Casimir bounds for a Heisenberg magnet on a graph of seven sites and ten bonds

Site i has spin sᵢ and spin vector Sᵢ (ħ = 1). Enclose the lowest eigenvalue E₀ of
  (a) H = 3S₁·S₂ + 2S₂·S₃ + 2S₂·S₄ + 2S₃·S₄ + 2S₃·S₅ + 3S₄·S₅ + 2S₄·S₆ + 2S₅·S₆ + S₅·S₇ + 3S₆·S₇, with spin 1 on sites 1, 5 and 7; 1/2 on sites 2, 3, 4 and 6
  (b) H = 5S₁·S₂ + 5S₂·S₃ + 4S₂·S₄ + 4S₃·S₄ + 3S₃·S₅ + 4S₄·S₅ + 5S₄·S₆ + 3S₅·S₆ + 5S₅·S₇ + 3S₆·S₇, with spin 1 on sites 1, 4, 5 and 7; 1/2 on sites 2, 3 and 6

(a) Giving each term its own lowest eigenvalue, E₀ ≥ −21. Larger blocks can do better, and the addition of angular momenta solves some of them.

If the spins of two groups of sites add up to p ≥ q, the scalar product of their spin vectors is at least −q(p + 1). Allowing stars (a site with some of its neighbours), write H as the sum of the left sides in
  (3/2)S₁·S₂ ≥ −(3/2)·(1/2)·2 = −3/2
  (5/2)S₆·S₇ ≥ −(5/2)·(1/2)·2 = −5/2
  S₂·(S₁ + S₃) ≥ −(1/2)·(5/2) = −5/4
  (1/2)S₂·(S₁ + S₃ + S₄) ≥ −(1/2)·(1/2)·3 = −3/4
  (1/2)S₃·(S₂ + S₄ + S₅) ≥ −3/4
  (3/2)S₄·(S₂ + S₃ + S₅ + S₆) ≥ −(3/2)·(1/2)·(7/2) = −21/8
  (1/2)S₅·(S₃ + S₄ + S₆) ≥ −(1/2)·1·(5/2) = −5/4
  S₅·(S₃ + S₄ + S₆ + S₇) ≥ −1·(7/2) = −7/2
  (1/2)S₆·(S₄ + S₅ + S₇) ≥ −(1/2)·(1/2)·(7/2) = −7/8
The shared terms add up: 3/2 + 1 + 1/2 = 3 for S₁·S₂; 5/2 + 1/2 = 3 for S₆·S₇; 1 + 1/2 + 1/2 = 2 for S₂·S₃; 1/2 + 3/2 = 2 for S₂·S₄, S₃·S₄; 1/2 + 1/2 + 1 = 2 for S₃·S₅; 3/2 + 1/2 + 1 = 3 for S₄·S₅; 3/2 + 1/2 = 2 for S₄·S₆; 1/2 + 1 + 1/2 = 2 for S₅·S₆. So E₀ ≥ −15.

Over all pairs of a group with total spin S, Σ Sᵢ·Sⱼ = [S(S+1) − Σ sᵢ(sᵢ+1)]/2. Allowing fully connected groups, write H as the sum of the left sides in
  S₁·S₂ ≥ −(1/2)·2 = −1
  S₄·S₅ ≥ −1
  2S₂·(S₁ + S₃ + S₄) ≥ −2·(1/2)·3 = −3
  S₆·(S₄ + S₇) ≥ −5/4
  S₆·(S₄ + S₅ + S₇) ≥ −(1/2)·(7/2) = −7/4
  2[S₃·S₄ + S₃·S₅ + S₄·S₅] ≥ 2(0 − 2·(3/4) − 2)/2 = −7/2
  S₅·S₆ + S₅·S₇ + S₆·S₇ ≥ (3/4 − 2·2 − 3/4)/2 = −2
Here 1 + 2 = 3 for S₁·S₂, S₄·S₅; 1 + 1 = 2 for S₄·S₆, S₅·S₆; 1 + 1 + 1 = 3 for S₆·S₇. So E₀ ≥ −27/2 = −13.5. Allowing bipartite blocks (two groups with every bond between them) gains nothing.

For an upper bound, take the state with
  S₁ and S₂ coupled to spin 1/2 up, with scalar product −1 and ⟨S₁ᶻ⟩ = 2/3, ⟨S₂ᶻ⟩ = −1/6
  S₅ and S₃ + S₄ (spin 1) coupled to spin 0, with scalar product −2
  S₇ and S₆ coupled to spin 1/2 up, with scalar product −1 and ⟨S₆ᶻ⟩ = −1/6, ⟨S₇ᶻ⟩ = 2/3
The moments follow from a rule: if spins p and q are coupled to total spin S with Sᶻ = S, the first has the mean z component [S(S+1) + p(p+1) − q(q+1)]/(2S + 2). In a group of sites at its largest spin p, Sᵢ acts as sᵢ/p times the group's spin, and an inner bond gives sᵢsⱼ. A bond between separate factors of the state gives ⟨Sᵢᶻ⟩⟨Sⱼᶻ⟩. This gives ⟨H⟩ = 3·(−1) + 2·(1/4) + 2·(−1) + 3·(−1) + 3·(−1) = −21/2 = −10.5.

Hence −13.5 ≤ E₀ ≤ −10.5, a gap of 29% of the trial energy's depth below the spectrum's mean (at 0). Numerically (uncertified) E₀ ≈ −11.2358, so the lower bound has 75% of the slack.

(b) Term by term, E₀ ≥ −195/4.

Allowing stars, write H as the sum of the left sides in
  5S₂·(S₁ + S₃) ≥ −5·(1/2)·(5/2) = −25/4
  4S₄·(S₂ + S₃ + S₅ + S₆) ≥ −4·1·(7/2) = −14
  3S₅·(S₃ + S₆ + S₇) ≥ −3·1·3 = −9
  S₆·(S₄ + S₇) ≥ −(1/2)·3 = −3/2
  2S₇·(S₅ + S₆) ≥ −2·1·(5/2) = −5
Here 4 + 1 = 5 for S₄·S₆; 3 + 2 = 5 for S₅·S₇; 1 + 2 = 3 for S₆·S₇. So E₀ ≥ −143/4 = −35.75.

Allowing fully connected groups, write H as the sum of the left sides in
  4S₄·S₆ ≥ −4·(1/2)·2 = −4
  2S₅·S₇ ≥ −2·1·2 = −4
  2S₂·(S₁ + S₃) ≥ −2·(1/2)·(5/2) = −5/2
  3S₂·(S₁ + S₃ + S₄) ≥ −3·(1/2)·(7/2) = −21/4
  S₄·(S₂ + S₃ + S₅ + S₆) ≥ −7/2
  3[S₃·S₄ + S₃·S₅ + S₄·S₅] ≥ 3(3/4 − 3/4 − 2·2)/2 = −6
  3[S₅·S₆ + S₅·S₇ + S₆·S₇] ≥ 3(3/4 − 2·2 − 3/4)/2 = −6
Here 4 + 1 = 5 for S₄·S₆; 2 + 3 = 5 for S₅·S₇, S₁·S₂, S₂·S₃; 3 + 1 = 4 for S₂·S₄; 1 + 3 = 4 for S₃·S₄, S₄·S₅. So E₀ ≥ −125/4 = −31.25. Allowing bipartite blocks gains nothing.

For an upper bound, take the state with
  S₂ and S₁ coupled to spin 1/2 up, with scalar product −1 and ⟨S₁ᶻ⟩ = 2/3, ⟨S₂ᶻ⟩ = −1/6
  S₃ + S₅ + S₆ (spin 2) and S₄ + S₇ (spin 2) coupled to spin 0, with scalar product −6
This gives ⟨H⟩ = 5·(−1) + 4·(−3/4) + 3·(1/2) + 4·(−3/2) + 5·(−3/4) + 3·(1/2) + 5·(−3/2) + 3·(−3/4) = −49/2 = −24.5.

Hence −31.25 ≤ E₀ ≤ −24.5, a gap of 28% of the trial energy's depth below the spectrum's mean (at 0). Numerically E₀ ≈ −25.6802, so the lower bound has 83% of the slack.